Consistent marginals for the spin-½ XXZ J₁–J₂ chain

Each site n ∈ ℤ has a spin Sₙ of length ½ (ħ = 1), and

H = Σₙ [SˣₙSˣₙ₊₁ + SʸₙSʸₙ₊₁ + 1.5 SᶻₙSᶻₙ₊₁ − 1.5 (SˣₙSˣₙ₊₂ + SʸₙSʸₙ₊₂) − 2.25 SᶻₙSᶻₙ₊₂].

Bound the ground-state energy per site, e, by requiring a cluster's density matrix to look translation invariant.

Gaps and percentages come from the printed, rounded numbers, unless stated otherwise.

On S₁…S₄, sharing each term equally among its copies gives

K = (1/3) (Sˣ₁Sˣ₂ + Sʸ₁Sʸ₂ + Sˣ₂Sˣ₃ + Sʸ₂Sʸ₃ + Sˣ₃Sˣ₄ + Sʸ₃Sʸ₄) + (1/2) (Sᶻ₁Sᶻ₂ + Sᶻ₂Sᶻ₃ + Sᶻ₃Sᶻ₄) − (3/4) (Sˣ₁Sˣ₃ + Sʸ₁Sʸ₃ + Sˣ₂Sˣ₄ + Sʸ₂Sʸ₄) − (9/8) (Sᶻ₁Sᶻ₃ + Sᶻ₂Sᶻ₄),

whose translates add up to H. The sectors of K begin at −1.088004 for total Sᶻ = 0 (6 states), −0.664 for ±1 (4) and −0.1875 for ±2 (1). So e ≥ −1.0881 (bounds are verified and rounded outwards). Averaged over translations, the true state has the same reduced density matrix (marginal) on S₁S₂S₃ and S₂S₃S₄, and minimizing ⟨K⟩ under that condition raises the bound to −1.0779. To see what matters, each row below requires one more operator to have the same mean on all its copies in the cluster. Each was picked for its gain and simplicity, from up to 13 tried at that step.

operator | copies' means in the previous optimal density matrix | e ≥ | part of the full gain so far
SˣₙSˣₙ₊₁ + SʸₙSʸₙ₊₁ | −0.29, −0.20, −0.29 | −1.0779 | 100%

The multipliers of these conditions add terms that cancel between translates. Rounded, they give the certificate

K′ = 0.25 (Sˣ₁Sˣ₂ + Sʸ₁Sʸ₂) + 0.5 (Sˣ₂Sˣ₃ + Sʸ₂Sʸ₃) + 0.25 (Sˣ₃Sˣ₄ + Sʸ₃Sʸ₄) + 0.375 Sᶻ₁Sᶻ₂ + 0.75 Sᶻ₂Sᶻ₃ + 0.375 Sᶻ₃Sᶻ₄ − 0.75 (Sˣ₁Sˣ₃ + Sʸ₁Sʸ₃) − 0.75 (Sˣ₂Sˣ₄ + Sʸ₂Sʸ₄) − 1.125 Sᶻ₁Sᶻ₃ − 1.125 Sᶻ₂Sᶻ₄.

On ↑↑↓↓, ↑↓↑↓, ↑↓↓↑, ↓↑↑↓, ↓↑↓↑, ↓↓↑↑ the matrix is [[0.5625, 0.25, −0.375, −0.375, 0, 0], [0.25, −0.9375, 0.125, 0.125, 0, 0], [−0.375, 0.125, 0.5625, 0, 0.125, −0.375], [−0.375, 0.125, 0, 0.5625, 0.125, −0.375], [0, 0, 0.125, 0.125, −0.9375, 0.25], [0, 0, −0.375, −0.375, 0.25, 0.5625]]. The sectors of K′ begin at −(9 + 2√17)/16 ≈ −1.0779 for total Sᶻ = 0, −0.715 for ±1 and −0.1875 for ±2. So e ≥ −1.0779.

On S₁…S₅, equal shares give −1.02730, and equal marginals on S₁…S₄ and S₂…S₅ give −1.02084.

operator | copies' means in the previous optimal density matrix | e ≥ | part of the full gain so far | lost if only this row is dropped (from unrounded values)
SᶻₙSᶻₙ₊₁ | −0.229, −0.216, −0.216, −0.229 | −1.02132 | 93% | 38%
SˣₙSˣₙ₊₁ + SʸₙSʸₙ₊₁ | −0.182, −0.172, −0.172, −0.182 | −1.02102 | 97% | 7%
SˣₙSˣₙ₊₂ + SʸₙSʸₙ₊₂ | 0.046, 0.048, 0.046 | −1.02084 | 100% | 3%

Rounded, the multipliers of these conditions give

K″ = 0.2 (Sˣ₁Sˣ₂ + Sʸ₁Sʸ₂) + 0.3 (Sˣ₂Sˣ₃ + Sʸ₂Sʸ₃) + 0.3 (Sˣ₃Sˣ₄ + Sʸ₃Sʸ₄) + 0.2 (Sˣ₄Sˣ₅ + Sʸ₄Sʸ₅) + 0.75 Sᶻ₂Sᶻ₃ + 0.75 Sᶻ₃Sᶻ₄ − 0.6 (Sˣ₁Sˣ₃ + Sʸ₁Sʸ₃) − 0.3 (Sˣ₂Sˣ₄ + Sʸ₂Sʸ₄) − 0.6 (Sˣ₃Sˣ₅ + Sʸ₃Sʸ₅) − 0.8 Sᶻ₁Sᶻ₃ − 0.65 Sᶻ₂Sᶻ₄ − 0.8 Sᶻ₃Sᶻ₅.

The sectors of K″ begin at −1.02087 for total Sᶻ = ±½, −0.6375 for ±3/2 and −0.1875 for ±5/2. So e ≥ −1.02087. The last row's −1.02084 uses the multipliers before rounding, in a separate certificate.

Matrix-product states of bond dimension χ give e ≤ −0.992 (χ = 2), −0.9973 (χ = 4) and −0.9974 (χ = 8 to 32). The best product state found has −0.9375, so the correlation energy is about 0.0599. The table's three lower bounds impose no condition, equal means for the terms of H, and equal marginals. The gap from the third to −0.9974 is given relative to the correlation energy.

cluster | states | no condition | terms of H | marginals | gap | time
S₁S₂S₃ | 8 | −1.0779 | −1.0779 | −1.0779 | 134% | 0.3 s
S₁…S₄ | 16 | −1.0881 | −1.0779 | −1.0779 | 134% | 0.04 s
S₁…S₅ | 32 | −1.02730 | −1.02084 | −1.02084 | 39% | 0.04 s
S₁…S₆ | 64 | −1.036 | −1.02084 | −1.02084 | 39% | 0.05 s
S₁…S₇ | 128 | −1.016 | −1.0050 | −1.0050 | 13% | 0.1 s
S₁…S₈ | 256 | −1.019 | −1.0050 | −1.0050 | 13% | 2 s

Hence −1.0050 ≤ e ≤ −0.9974. The lower bound comes from the marginals on S₁…S₇, by a separate certificate that is not printed. On S₁…S₈, operators outside H add nothing to the digits of −1.0050.

uncertified mean | optimum on 4 spins | on 8 | trial state
SˣₙSˣₙ₊₁ + SʸₙSʸₙ₊₁ | −0.243 | −0.145 | −0.120
SᶻₙSᶻₙ₊₁ | −0.216 | −0.227 | −0.234
SˣₙSˣₙ₊₂ + SʸₙSʸₙ₊₂ | 0.068 | 0.033 | 0.021
SᶻₙSᶻₙ₊₂ | 0.182 | 0.209 | 0.220

The optimum has entropy under 0.01 bits on S₁…S₄ but 1.00 on S₁S₂S₃, a drop that no translation-invariant state can have. On S₁…S₈ the drop is 1.0 bits.

With coefficient g on O = SᶻₙSᶻₙ₊₂, equal marginals within S₁…S₇ and freshly optimized trial states with χ ≤ 16 give:

g | e ≥ | e ≤ | product state | gap | ⟨O⟩ at the optimum | in the trial state
−0.5625 | −0.816 | −0.783 | −0.625 | 21% | 0.001 | 0.004
−1.125 | −0.834 | −0.800 | −0.656 | 24% | 0.070 | 0.070
−2.25 | −1.0050 | −0.9974 | −0.9375 | 13% | 0.209 | 0.220
−3.375 | −1.2591 | −1.2571 | −1.2188 | 5.2% | 0.236 | 0.238
−4.5 | −1.52910 | −1.52838 | −1.50000 | 2.5% | 0.243 | 0.243